Sums of squares for the gap of a 5-state chain with a matrix-product ground state

On an infinite chain with the states |0⟩, |1⟩, |2⟩, |3⟩, |4⟩, Ω has amplitudes ⋯A(s₁)A(s₂)⋯, where
A(0) = [[1,0,0], [0,−1,1], [0,−1,0]]
A(1) = [[0,1,1], [−1,0,0], [1,0,0]]
A(2) = [[1,0,0], [0,1,1], [0,1,−1]]
A(3) = [[0,1,0], [0,0,0], [−1,0,0]]
A(4) = [[1,0,0], [0,0,−1], [0,−1,0]]
In H = Σhᵢ, each h projects 2 adjacent sites on the kernel of their density matrix in Ω. Bound the bulk gap Δ.

All bounds are rounded outwards (lower ones down, upper ones up). The percentage width comes from the printed bounds.

The entries of A(s₁)A(s₂) give the 2-site states that occur in Ω:
(1,1): |00⟩ + |02⟩ + |04⟩ − |13⟩ + |20⟩ + |22⟩ + |24⟩ − |31⟩ + |40⟩ + |42⟩ + |44⟩
(1,2): |01⟩ + |03⟩ − 2|10⟩ + 2|12⟩ − |14⟩ + |21⟩ + |23⟩ − |30⟩ + |32⟩ + |41⟩ + |43⟩
(1,3): |01⟩ + |10⟩ − |14⟩ + |21⟩ + |30⟩ + |32⟩ − |34⟩ + |41⟩
(2,1): 2|01⟩ − |03⟩ − |10⟩ − |12⟩ − |14⟩ − |23⟩ − |41⟩ + |43⟩
(2,2): −|04⟩ − |11⟩ − |13⟩ − 2|20⟩ + 2|22⟩ − |24⟩ + |40⟩ − |42⟩ + |44⟩
(2,3): −|00⟩ − 2|02⟩ + |04⟩ − |11⟩ + |20⟩ − |24⟩ + |42⟩
(3,1): |01⟩ + |10⟩ + |12⟩ + |14⟩ − 2|21⟩ + |23⟩ − |30⟩ − |32⟩ − |34⟩ + |41⟩
(3,2): |00⟩ − |02⟩ + |11⟩ + |13⟩ + |24⟩ − |31⟩ − |33⟩ + |40⟩ − |42⟩
(3,3): −|00⟩ − |02⟩ + |04⟩ + |11⟩ + |20⟩ + 2|22⟩ − |24⟩ − |31⟩ − |40⟩ − |42⟩ + |44⟩
They span 9 of 25 dimensions. Products of length 2 span all 3×3 matrices and 3 sites have exactly 9 zero-energy states. So on any longer stretch those differ only by their end indices, and Ω is the infinite chain's only one. The range of h, split into the parts P that it does not mix, is the orthogonal complement, spanned by these vectors:
P₁: |00⟩ − |04⟩ + |20⟩ − |24⟩; |00⟩ − |11⟩ + |13⟩ − |40⟩ + |44⟩; |04⟩ − |20⟩ − |31⟩ + |33⟩ − |44⟩; |20⟩ + |31⟩ + |33⟩ + |40⟩ − |42⟩; |00⟩ − |02⟩ + |11⟩ − |13⟩ + |31⟩ + |33⟩; |00⟩ + |04⟩ − |13⟩ − |22⟩ − |24⟩ − |42⟩; |11⟩ − |22⟩ − |24⟩ + |33⟩ + |40⟩ + |44⟩; |04⟩ + |11⟩ − |20⟩ + |22⟩ + |31⟩ − |33⟩ + |42⟩ − |44⟩
P₂: |03⟩ − |34⟩ − |41⟩; |03⟩ − |21⟩ − |23⟩ + |32⟩; |03⟩ + |30⟩ − |32⟩ + |43⟩; |10⟩ − |14⟩ − |30⟩ + |34⟩; |01⟩ + |14⟩ + |32⟩ + |34⟩ − |43⟩; |10⟩ + |12⟩ − |23⟩ + |34⟩ + |43⟩; |12⟩ − |14⟩ − |23⟩ − |32⟩ − |43⟩; |12⟩ − |21⟩ + |30⟩ + |32⟩ − |41⟩

The transfer map E(X) = ΣA(s)XA(s)ᵀ is [[3,2,1,1,1], [1,2,0,0,3], [−1,2,−1,1,−1], [−1,2,1,−1,−1], [2,3,−1,−1,1]] on X₁₁,X₂₂,X₂₃,X₃₂,X₃₃ and [[0,1,−1,−1], [−1,−1,0,1], [−1,−1,0,1], [0,1,−1,−1]] on X₁₂,X₁₃,X₂₁,X₃₁. From (x + 2)(x + 1)²x²(x − 6)(x³ − 2x + 14) = 0 its top eigenvalue is λ = 6, with left eigenvector L = [[70,0,0], [0,84,1], [0,1,64]] and right R = diag(1, 1, 1). The next in modulus is −2.686, so the correlation length is 1.24.

One site has density matrix [[304,0,3,0,51], [0,286,0,7,0], [3,0,366,0,−78], [0,7,0,134,0], [51,0,−78,0,218]]/1308. A single mode Σₓe^(ikx)(Oₓ − ⟨O⟩)Ω is orthogonal to Ω, so Δ is at most its energy f/S, where f and S are the Fourier sums over all x of ⟨O₀†HOₓ⟩ and of the connected Cₓ = ⟨O₀†Oₓ⟩. Cₓ and S come from unrounded values. The 9 best distinct bounds from the |s⟩⟨t|, with k the best multiple of π/2 or π/3 for each O:
O | ⟨O⟩ | C₀, C₁, C₂ | f | k | S | Δ ≤
|0⟩⟨0| | 76/327 | 0.178, −0.0178, −0.00840 | 0.18542 − 0.012557 cos k | π/2 | 0.19639 | 0.945
|0⟩⟨1| | 0 | 143/654, −173/7848, 0.00410 | 0.26365 − 0.0046315 cos k | π | 0.27258 | 0.985
|0⟩⟨2| | 1/436 | 0.280, −0.0208, 0.0142 | 0.2801 − 0.01466 cos k | π | 0.3737 | 0.789
|0⟩⟨3| | 0 | 67/654, −23/2616, 65/47088 | 0.1133 − 0.002268 cos k | π | 121/981 | 0.937
|0⟩⟨4| | 17/436 | 0.165, −0.0117, 0.00217 | 0.1692 − 0.02217 cos k | π | 0.2064 | 0.928
|1⟩⟨3| | 7/1308 | 0.102, 0.000863, −0.00850 | 0.11579 − 0.0022276 cos k | π/3 | 0.11812 | 0.971
|2⟩⟨0| | 1/436 | 0.232, −0.0208, 0.0142 | 0.2286 + 0.004592 cos k | π | 0.3263 | 0.687
|2⟩⟨3| | 0 | 67/654, 7/7848, 0.00979 | 0.1075 + 0.001923 cos k | π | 203/1635 | 0.851
|2⟩⟨4| | −13/218 | 0.163, 0.00536, 0.0127 | 0.16276 + 0.011293 cos k | π | 0.18319 | 0.827
Optimizing a plane wave of one tensor B that replaces the A's on 1, 2, 3 sites (36, 180, 900 parameters, 4 s) gives Δ ≤ 0.173, 0.154, 0.151 at k = π.

Lower bounds. Let εₘ be the least nonzero level of m consecutive terms with open ends. Terms more than 1 apart commute, so their products are ≥ 0, and ‖h‖ ≤ 1. Squaring the block and adding its translates, as Knabe did, then gives Δ ≥ (mεₘ − 1)/(m − 1), which no length below makes positive. More flexibly, a semidefinite program makes Σᵢⱼhᵢhⱼ/(m − |i − j|) − γΣhᵢ/m + Y⊗1 − 1⊗Y ≥ 0 on the block, where Y acts on the excited states of m − 1 terms, within each class of strings that they connect. Over all translates Y cancels and only distant products are missing, so H² ≥ γH and Δ ≥ γ.
m | largest matrix | εₘ ≥ | unknowns in Y | γ | seconds
2 | 63 | 0.1370 | 72 | fails (≈ −0.48) | 0.05
3 | 313 | 0.1469 | 3422 | 0.0999 | 12

What mattered at m = 3. Each version of that inequality is limited by a worst block state (uncertified), whose products at distance 0, 1, … add up to about the best γ, in units of its energy. With Y = 0 it has 27, 53, 20% of its energy on successive terms, whereas Y forces equal shares.
version | % of its energy in the leading parts of h | products by distance | γ
Y = 0 | P₁: 71, P₂: 29 | 1.000, −1.291, 0.068 | none
no products beyond distance 1 | P₁: 60, P₂: 40 | 1.000, −1.155 | none
full | P₁: 65, P₂: 35 | 1.0000, −0.9815, 0.0814 | 0.0999
The best trial state puts 67, 33% of its energy in P₁, P₂.

So 0.0999 ≤ Δ ≤ 0.151, a width of 34% of the upper bound. A ring of 6 sites has gap 0.144 (uncertified).